Quantum Max Cut on a graph with 6 vertices and 7 edges, with weights

On 6 qubits, hᵢⱼ = (1 − SWAPᵢⱼ)/2 projects on a singlet. Bound the top eigenvalue λ of Σ w hᵢⱼ over the 7 edges:
w = 2 on 1–2, 2–3, 4–5, 5–6
w = 1 on 3–4, 3–6, 4–6

Bounds are rounded outwards (lower ones down, upper ones up). Percentages come from the printed bounds, and the share of λ that the matching achieves is rounded down.

Any state's score bounds λ from below. A maximum cut, {1,3,5} | {2,4,6}, misses 4–6, and scores 10/2 as a product state. Singlets on the matching 1–2, 3–4, 5–6 leave 1/4 on the other edges, and score 5 + 6/4 = 6.5.

From above, a star of d edges has Σh ≤ (d+1)/2, so the positive parts of 2⟨h⟩ − 1 form a fractional matching. Its dual, yᵢ + yⱼ ≥ w with y = 2 on {2} and 1 on {4,5,6} (0 elsewhere), gives λ ≤ (11 + 5)/2 = 8.

Squares of Hermitian operators are nonnegative, and expand by h² = h and {hᵢⱼ, hᵢₖ} = (hᵢⱼ + hᵢₖ − hⱼₖ)/2.
  (9 − 7h₁₂ − 4h₂₃)² = 81 − 63h₁₂ − 42h₂₃ − 14h₁₃, weight 10
  (9 − 3h₂₃ − 5(h₃₄ + h₃₆))² = 81 − 30h₂₃ − 45(h₃₄ + h₃₆) − 7.5(h₂₄ + h₂₆) − 12.5h₄₆, weight 7
  (3 − 2(h₄₅ + h₄₆ + h₅₆))² = 9 − 6(h₄₅ + h₄₆ + h₅₆), weight 105
The weighted sum is ≥ 0, with constant 10×81 + 7×81 + 105×9 = 2322. Dropping non-edges, each coefficient of −h should reach 315w:
  1–2: 10×63 = 630
  2–3: 10×42 + 7×30 = 630
  3–4, 3–6: 7×45 = 315
  4–5, 5–6: 105×6 = 630
  4–6: 7×12.5 + 105×6 = 717.5
So λ ≤ 2322/315 < 7.3715.

Diagonalization certifies 7.29001 ≤ λ ≤ 7.29002. Measured from the lower end, the stars are 9.7% off and these squares 1.1%. At level k of a hierarchy, a semidefinite program finds the best sum of squares of degree-k polynomials in Paulis or swaps:
  Pauli level 1 (11 moments): λ ≤ 9.5001, 30% off
  swap level 1 (38 moments): λ ≤ 7.29002, <0.001% off
  Pauli level 2 (38 moments): λ ≤ 7.29002, <0.001% off
  swap level 2 (47 moments, 0.1 s): λ ≤ 7.29002, <0.001% off

Total spin 3 scores 0. For each lower total spin S, the top eigenvalue, and its bound from swap level 1 with ⟨hS²⟩ = S(S+1)⟨h⟩ imposed:
  S = 2, irrep [5,1], dimension 6 − 1 = 5: x/2 ≈ 3.542, where x³ − 11x² + 30x − 16 = 0; bound 3.542
  S = 1, irrep [4,2], dimension 15 − 6 = 9: 6.419; bound 6.427
  S = 0, irrep [3,3], dimension 20 − 15 = 5: x/2 ≈ 7.290, where x³ − 26x² + 189x − 328 = 0; bound 7.291
Only S = 0 has a bound reaching λ.

By the printed squares alone, the matching achieves 6.5/7.3715 ≥ 88.1% of λ.